The monomer–dimer gas on a three-dimensional net with coordination 2, 3, 4 and 5

The infinite net has sites A, B, C and D in each cell (r₁,r₂,r₃). The bonds are A–B(−1,0,0), A–D, A–D(0,0,−1), A–D(0,−1,−1), B–C, C–D, C–D(0,−1,0) and their translates, where a bare letter means cell 0. Dimers cover bonds, no two sharing a site, with activity z = 2. Bound the pressure p = lim (ln Z)/N per site.

Bounds are rounded outwards (lower ones down, upper ones up). Gaps and percentages come from the printed numbers.

By Heilmann–Lieb the matching polynomial's roots are real, with squares x ≤ 4(5 − 1) = 16. So p is the mean of g(x) = ½ ln(1 + 2x), whose derivatives alternate in sign. By Godsil, ⟨xᵏ⟩ counts closed walks of length 2k on the tree of self-avoiding paths.

From A, the paths of 1, 2, … steps number 4, 13, 32, 90, 224, and the closed walks of 2, 4, … steps 4, 4² + 1 + 3×4 = 29, 4³ + 2×4×13 + 1² + 3×4² + 32 = 249, then 2306 and 22297.
From B, the paths of 1, 2, … steps number 2, 5, 20, 52, 144, and the closed walks of 2, 4, … steps 2, 2² + 3 + 2 = 9, 2³ + 2×2×5 + 3² + 2² + 20 = 61, then 504 and 4581.
From C, the paths of 1, 2, … steps number 3, 9, 25, 74, 182, and the closed walks of 2, 4, … steps 3, 3² + 1 + 2×4 = 18, 3³ + 2×3×9 + 1² + 2×4² + 25 = 139, then 1209 and 11230.
From D, the paths of 1, 2, … steps number 5, 13, 37, 90, 262, and the closed walks of 2, 4, … steps 5, 5² + 3×3 + 2×2 = 38, 5³ + 2×5×13 + 3×3² + 2×2² + 37 = 327, then 3011 and 28946.
With one ring of 4 bonds per cell, the mean first departs from that on the tree of all non-reversing paths at k = 4: 3519/2 − 8×1/4 = 3515/2.

For k = 0, 1, …, the moments mₖ = ⟨xᵏ⟩ begin 1, 7/2, 47/2, 194, 3515/2, 33527/2, 165259, 3334625/2. The means of (16 − x)xᵏ begin 25/2, 65/2, 182, 2693/2, 22713/2, 102957.

A Gauss, Radau or Lobatto rule replaces the spectrum by a few weighted nodes with the same moments up to order K, fixing none, one or both ends of x's range as nodes. The others are the roots of a polynomial that is orthogonal under the weight which vanishes at those ends. The rule integrates a Hermite interpolant of g, whose remainder has one sign, so rules with a node at 0 give lower bounds and the others upper bounds.
K = 1: Lobatto gives (25/32) g(0) + (7/32) g(16), so p ≥ 0.382.
   Gauss gives g(7/2), so p ≤ 1.040.
K = 2: Radau gives (45/94) g(0) + (49/94) g(47/7), so p ≥ 0.695.
   Radau gives (125/134) g(13/5) + (9/134) g(16) ≈ 0.8510 + 0.1174, so p ≤ 0.969.
K = 3: Lobatto gives (375/896) g(0) + (125/224) g(28/5) + (3/128) g(16) ≈ 0 + 0.6979 + 0.0410, so p ≥ 0.738.
   Gauss, from the roots of 15x² − 149x + 169, gives 0.7003 g(1.306) + 0.2997 g(8.627) ≈ 0.450 + 0.435, so p ≤ 0.885.
K = 4: Radau, from the roots of 169x² − 2123x + 4887, gives (476/1629) g(0) + 0.4996 g(3.035) + 0.208211 g(9.52677) ≈ 0 + 0.4886 + 0.3122, so p ≥ 0.800.
   Radau, from the roots of 1625x² − 14555x + 14183, gives 0.65412 g(1.113) + 0.33864 g(7.844) + 0.0072376 g(16) ≈ 0.383 + 0.477 + 0.013, so p ≤ 0.873.
K = 5: Lobatto, from the roots of 42549x² − 496093x + 1015283, gives 0.2654 g(0) + 0.4928 g(2.648) + 0.2394 g(9.011) + 0.002358 g(16) ≈ 0 + 0.453 + 0.353 + 0.004, so p ≥ 0.810.
   Gauss, from the roots of 1428x³ − 22371x² + 85321x − 49937, gives 0.5201 g(0.7122) + 0.32786 g(4.8681) + 0.15205 g(10.086) ≈ 0.2303 + 0.3891 + 0.2321, so p ≤ 0.852.
K = 6: Radau, from the roots of 149811x³ − 2786289x² + 14470231x − 17943770, gives 0.20689 g(0) + 0.44105 g(1.809) + 0.23742 g(6.332) + 0.11464 g(10.46) ≈ 0 + 0.337 + 0.310 + 0.177, so p ≥ 0.824.
   Radau, from the roots of 4311933x³ − 63326031x² + 219792841x − 113915798, gives 0.4859 g(0.6266) + 0.33556 g(4.3364) + 0.17774 g(9.7233) + 0.0007650 g(16) ≈ 0.1974 + 0.3807 + 0.2682 + 0.0013, so p ≤ 0.848.

Gaps are relative to the last row's midpoint, p ≈ 0.835, and some odd K are skipped.
K | p ≥ | p ≤ | gap/p
6 | 0.824 | 0.848 | 2.9%
7 | 0.827 | 0.841 | 1.7%
8 | 0.8311 | 0.8391 | 0.96%
10 | 0.8333 | 0.8362 | 0.35%
12 | 0.8341 | 0.8352 | 0.13%
14 | 0.83441 | 0.83482 | 0.049%
15 | 0.83445 | 0.83471 | 0.031%
These rules and 15 exact moments took 1 s. The Mayer series begins 7/2 − 47/2 + 776/3 − 3515 ≈ −3276, with growing terms. Over a range of z, K = 8 gives:
z | p ≥ | p ≤
1/2 | 0.41672 | 0.41695
1 | 0.6061 | 0.6079
2 | 0.8311 | 0.8391
4 | 1.082 | 1.107
8 | 1.351 | 1.403
20 | 1.721 | 1.826

The covered share of the sites is ρ = ⟨zx/(1 + zx)⟩. Its derivatives in x alternate too, and the rules without the top node are Padé approximants. These are the first few.
ρ ≤ 7z/(2 + 7z) = 0.8750
ρ ≥ 49z/(14 + 94z) ≥ 0.4851
ρ ≤ (105z + 338z²)/(30 + 298z + 338z²) ≤ 0.7897
ρ ≥ (1183z + 6918z²)/(338 + 4246z + 9774z²) ≥ 0.6267
ρ ≤ (9996z + 89481z² + 99874z³)/(2856 + 44742z + 170642z² + 99874z³) ≤ 0.7478
K = 15 gives 0.7046 ≤ ρ ≤ 0.7063. The Bethe approximation, which ignores rings, gives p ≈ 0.83425, and that lies 0.024% of p below the lower bound.